A ±J spin glass on the maple-leaf lattice, repeating every 24 sites

The infinite maple-leaf lattice consists of the integer points (x, y) with x + 3y not divisible by 7, with metric R² = x² + xy + y². Spins σ = ±1 have H = −Σ J σσ′, with bonds on the pairs at R² = 1. The couplings have periods (6,−2) and (2,4). A cell's sites are a (4,−1), b (5,−1), c (1,0), d (2,0), e (3,0), f (4,0), g (5,0), h (0,1), i (1,1), j (2,1), k (3,1), l (5,1), m (6,1), n (0,2), o (2,2), p (3,2), q (4,2), r (5,2), s (6,2), t (1,3), u (2,3), v (3,3), w (4,3), x (1,4). Two letters name a bond, which may cross into the next cell. Unless listed, J = 1.

Sample 1: J = −1 on ax, bh, bx, cd, de, ek, gh, mt, pv.
Sample 2: J = −1 on as, bh, ci, cw, di, ej, ek, fk, gl, hi, jo, ko, lq, mt, pq, pu, pv, qv, qw, rw, sx, tx, ux, vw.
Sample 3: J = −1 on af, bx, hn, jk, jo, kp, tx.
Sample 4: J = −1 on bg, cv, ek, hn, in, lq, lr, ms, mt, ot, pq, pu, qv, qw.

Bound each sample's ground-state energy per cell, E₀, over all configurations of the infinite lattice.

Per cell, E = −S + 2W, where S is the sum of the strengths |J|, and W is that sum over the broken (positive) terms. A loop with a negative product of J is frustrated: it must break a bond. If such loops are weighted so that those through each term add to at most its strength, their total weight is at most W. Those tried here repeat no letter, and loops must close in the infinite lattice.

Sample 1 has S = 60. Its shortest candidates have 3 terms (asx, cdi, cdw, dej, efk, ejk, ghn, mst, pqv, puv), and the best weights give W ≥ 7. Breaking as, cd, ef, ej, gh, ms, pv in every cell would pay for these, but gives aekf no break. Allowing up to 4, 5 terms (25, 47 candidates) gives 15/2, 8.
The certificate puts weight 1 on asx, cdw, dej, efk, mst, puv, bgnh, ghinl. So E₀ ≥ −60 + 2·8 = −44.
Setting σ = +1 only on a, b, e, f, g breaks as, cd, ej, fk, gl, gn, mt, pv, so W = 8 and E₀ = −44. The shortest loops proved 88% of W.

Sample 2 has S = 60. Its shortest candidates have 3 terms (bgh, cdw, dej, dij, gln, hin, kop, lqr, mst, opu, pqv, qvw), and the best weights give W ≥ 9. Breaking bg, cd, dj, gl, hi, lq, ms, op, qv in every cell would pay for these, but gives bfgh no break. Allowing up to 4, 5, 6, 7 terms (32, 54, 82, 136 candidates) gives 9, 9, 9, 10.
The certificate puts weight 1/2 on bgh, cdw, dij, dej, gln, hin, kop, lqr, mst, opu, pqv, qvw, bfgnh, cidwv, lmrwq, mrsxt, aedcwrs, bghcvux, fglrqpk, ijotsmn. So E₀ ≥ −60 + 2·10 = −40.
Setting σ = +1 only on i, j, k, p, w, x, and reversing all spins with each step of (2,4), breaks bh, cv, cw, dj, gl, in, lq, mt, op, qv, so W = 10 and E₀ = −40. The shortest loops proved 90% of W.

Sample 3 has S = 60. Its shortest candidates have 3 terms (abf, abx, aef, ejk, ghn, hin, kop, stx, tux), and the best weights give W ≥ 6. Breaking ab, af, ej, hn, ko, tx in every cell would pay for these, but gives dekj no break. Allowing up to 4, 5, 6 terms (23, 39, 64 candidates) gives 6, 6, 7.
The certificate puts weight 1 on abx, aef, ejk, ghn, kop, tux, ijotmn. So E₀ ≥ −60 + 2·7 = −46.
Setting σ = +1 on the whole cell breaks af, bx, hn, jk, jo, kp, tx, so W = 7 and E₀ = −46. The shortest loops proved 86% of W.

Sample 4 has S = 60. Its shortest candidates have 3 terms (bfg, bgh, cvw, efk, ejk, ghn, lmr, mrs, opu, otu, puv, qrw), and the best weights give W ≥ 8. Breaking bg, cv, ek, gn, mr, ou, pu, qr in every cell would pay for these, but gives ghnl no break. Allowing up to 4, 5, 6, 7 terms (28, 50, 78, 138 candidates) gives 8, 8, 8, 9.
The certificate puts weight 1 on ejk; 1/2 on cvw, ghn, lmr, mrs, opu, otu, puv, qrw, abgf, ghnl, lqvwr, bfgnih, bhcvux, ijotmn, aedwqrs, bfkpqlg. So E₀ ≥ −60 + 2·9 = −42.
Setting σ = +1 only on g, l, m, n, q breaks cv, ek, fg, gh, lq, mr, ot, pu, qr, so W = 9 and E₀ = −42. The shortest loops proved 89% of W.

All this took 0.4 s, with the cell's loops already listed.